One electron on the bare nuclei of H₃NOSi (SMILES O=N[SiH3])

The 6 nuclei of H₃NOSi are fixed by this idealized Z-matrix, in bohr and degrees:
O1
N2 O1 2.35
Si3 N2 3.3 O1 112
H4 Si3 2.8 N2 110 O1 −60
H5 Si3 2.8 N2 110 O1 60
H6 Si3 2.8 N2 109 O1 180
One nonrelativistic electron in ℝ³ has H = −½Δ − Σ Zᵢ/rᵢ in atomic units. We enclose the deepest levels of this ion, H₃NOSi³¹⁺.

Bounds are rounded outwards (lower ones down, upper ones up). Percentages come from the printed numbers.

Near a nucleus Z, the other 5 attract by Φ + U₁ + U₂ + …, where the multipole Uₗ has the angular mean square (Mₗrˡ)²/(2l+1), so M₁ is the field. Its 1s level should be near e = −Z²/2 − Φ. Distances are shown rounded, but all sums use them unrounded.
O1: Φ = 7/2.35 + 14/4.71 + 2×1/5.69 + 1/7.02 ≈ 6.443, so e ≈ −38.443. The fields, 1.3 from N2, 0.63 from Si3, 0.031 from H4, 0.031 from H5 and 1 more, combine to M₁ = 1.85; M₂ = 0.604 and M₃ = 0.230.
Si3: Φ = 8/4.71 + 7/3.3 + 3×1/2.8 ≈ 4.890, so e ≈ −102.890. The fields, 0.64 from N2, 0.36 from O1, 0.13 from H4, 0.13 from H5 and 1 more, combine to M₁ = 0.850; M₂ = 0.209 and M₃ = 0.092.

Cutting space into disjoint balls and their exterior, with Neumann conditions, lowers every level. For a nucleus alone in a ball of radius d, the slopes of hydrogen's regular s and p solutions at Zd give floors, in units of Z²: Si (d = 1) has its first two levels above −0.501×196 and −0.127×196; O (d = 1) has its first two levels above −0.501×64 and −0.159×64; N (d = 0.7) has no level under −0.508×49; H (d = 0.6) has no level under −2.557. In N2's ball the others attract by at most Σ Z/(distance − 0.7) ≈ 8/1.65 + 14/2.6 + 2×1/4.31 + 1/4.27, which rounds up to 11.0. The exterior's potential is harmonic, so it is lowest on some ball's surface. For each ball, here are that attraction, the floors under its first two levels, and the floor under the potential on its surface.
ball | others | first | second | surface
O1 | 9.6 | −41.7 | −19.8 | −17.6
N2 | 11.0 | −35.9 | – | −21.0
Si3 | 6.9 | −105.1 | −31.8 | −20.9
H4 (the worst H) | 10.1 | −12.7 | – | −11.8
So at most 2 levels lie under ρ = −35.9, set by N2's first level, and the ground energy is at least −105.1, against −512 for the united atom. The balls tried give no ρ a full hartree above the 1s levels of N, so those aren't enclosed.

With that count, Temple's lower bound lies about σ²/(−35.9 − e) under the energy of a trial function with variance σ². A plain 1s has σ² ≈ M₁²/Z² + 9M₂²/2Z⁴ + 45M₃²/Z⁶. The factor 1 + Σ Uₗ(1/(lZ²) + r/((l+1)Z)), over l ≤ L, cancels those multipoles and gains about 9M₁²/4Z⁴ + 15M₂²/2Z⁶ + 525M₃²/8Z⁸.
O1: σ² ≈ 1.85²/64 + 0.604²/910 + 0.230²/5825 ≈ 0.054, and with every remainder bounded it is at most 0.055, costing 0.055/2.54 = 0.022. Polarizing gains 0.0019 + 1.0×10⁻⁵ + 2.1×10⁻⁷, and leaves σ² ≤ 0.00058, 4.3×10⁻⁵, 3.0×10⁻⁵ for L = 1, 2, 3.
Si3: σ² ≈ 0.850²/196 + 0.209²/8537 + 0.092²/167323 ≈ 0.0037, and with every remainder bounded it is at most 0.0037, costing 0.0037/67.0 = 5.5×10⁻⁵. Polarizing gains 4.2×10⁻⁵ + 4.4×10⁻⁸ + 3.8×10⁻¹⁰, and leaves σ² ≤ 5.6×10⁻⁶, 6.8×10⁻⁸, 1.4×10⁻⁸ for L = 1, 2, 3.

Lehmann's method treats the 2 functions together: if (H−λ)(H−ρ) is negative on the span of m of them, m levels lie between λ and ρ. Terms between sites are bounded by Cauchy–Schwarz. This and Ritz's upper bounds take 0.2 s of interval arithmetic. The table has each level's enclosure without polarization, its widths before rounding as L grows, and the best enclosure.
level | near | L=0 | widths at L=1, 2, 3 | best | width/Φ
1 | Si3 | [−102.889736, −102.889680] | 8×10⁻⁸, 1×10⁻⁹, 2×10⁻¹⁰ | [−102.889723022, −102.889723020] | 4×10⁻⁸%
2 | O1 | [−38.465, −38.442] | 0.0002, 2×10⁻⁵, 1×10⁻⁵ | [−38.44471, −38.44469] | 0.0003%

To more digits O1's e is in [−38.4427893, −38.4427892], so level 2 lies between 0.00190 and 0.00193 below it. The balls' −105.1 was 2.1% too low.